A particle in a floor plan of six rectangles

· A · ·
B C D E
· F · ·

The columns are 4, 1, 2 and 2 wide, and the rows, from the top, 2, 3 and 1 high. Bound the lowest eigenvalue λ of the continuum −∇² in the lettered region, with ψ = 0 on its walls. Which shared edges matter most to the lower bound?

Bounds are rounded outwards (lower ones down, upper ones up). Gaps, losses and percentages come from the printed bounds.

Enlarging the region lowers λ, so the enclosing 9×6 box gives λ ≥ π²(1/81 + 1/36) ≥ 0.3960. Rounding it into a disc of the same area 30 also lowers it (Faber–Krahn), so λ ≥ 2.4048²π/30 ≥ 0.6056. Along a wall-to-wall chord of length ℓ, the kinetic energy is at least π²/ℓ² per unit probability. Summed over the axis-parallel chords through a point, 1/ℓ² is 1/81 + 1/36 = 13/324 in C; 1/81 + 1/9 = 10/81 in B, D and E; 1/36 + 1 = 37/36 in A and F. So λ ≥ 13π²/324 ≥ 0.3960.

The inscribed 9×3 rectangle BCDE gives λ ≤ 10π²/81 ≤ 1.219. A better trial state mixes the normalized ground states of two rectangles, each extended by zero: u₁ on BCDE (9×3, level 1.219) and u₂ on ACF (1×6, level 10.15). Where they overlap, (∫uᵢuⱼ, ∫∇uᵢ·∇uⱼ) is (0.346, 0.138) for u₁u₂. These are rounded to the safe side, and ψ = 25u₁ + u₂ has ∫ψ² ≥ 643.3 and ∫|∇ψ|² ≤ 778.925, so λ ≤ 1.211.

Hersch's method gives each shared edge its own number p, and adds p∫ψ² over that edge to the energy on one side and −p∫ψ² on the other, which changes nothing in total. Each rectangle then separates into intervals with these Robin coefficients at their ends (∞ at walls), and λ is at least the lowest rectangle's level. The table gives each interval's two coefficients and its ground state, with rounded constants and coordinates measured within the rectangle, and adds up the exact levels, each rounded down.

rectangle | x ends: ground state | y ends: ground state | level ≥
A | (∞, ∞): sin(πx) | (−2.95, ∞): sinh(2.95(2−y)) | 9.869 − 8.703 = 1.166
B | (∞, −0.21): sin(0.170x) | (∞, ∞): sin(πy/3) | 0.029 + 1.096 = 1.125
C | (0.21, 0.21): cos(0.637x − 0.32) | (2.97, 2.95): sin(0.859y + 0.28) | 0.405 + 0.737 = 1.142
D | (−0.21, 0.48): sin(0.170(2−x) + 0.34) | (∞, ∞): sin(πy/3) | 0.028 + 1.096 = 1.124
E | (−0.48, ∞): sin(0.173(2−x)) | (∞, ∞): sin(πy/3) | 0.029 + 1.096 = 1.125
F | (∞, ∞): sin(πx) | (∞, −2.97): sinh(2.95y) | 9.869 − 8.726 = 1.143

Hence λ ≥ 1.124, set by D. Subdividing tightens this. Each row below uses the optimal p on its grid for the lower bound, and Rayleigh–Ritz with piecewise biquadratic functions for the upper one. Graded parts grow as 1:3:5:… from both ends.

parts per side | numbers p | functions | lower | upper | gap/upper | time
1 | 5 | 11 | 1.130 | 1.190 | 5.0% | 5 ms
2 equal | 34 | 69 | 1.130 | 1.179 | 4.2% | 7 ms
4 equal | 164 | 329 | 1.144 | 1.168 | 2.1% | 20 ms
8 equal | 712 | 1425 | 1.153 | 1.165 | 1.0% | 50 ms
8 graded | 712 | 1425 | 1.1591 | 1.1635 | 0.38% | 50 ms
16 graded | 2960 | 5921 | 1.1618 | 1.1632 | 0.12% | 0.4 s

The certificate's 1.124 closes 93% of the gap between Faber–Krahn's 0.6056 and the upper bound 1.1632.

The undivided rectangles give 1.130 with optimal p. Here one edge at a time is held at p = 0, a plain Neumann cut, and the others are re-optimized.

edge | size of its best p | λ ≥ | loss
C–F | 2.97 | 0.970 | 0.160
A–C | 2.96 | 0.970 | 0.160
B–C or C–D | 0.20 | 1.034 | 0.096
D–E | 0.48 | 1.065 | 0.065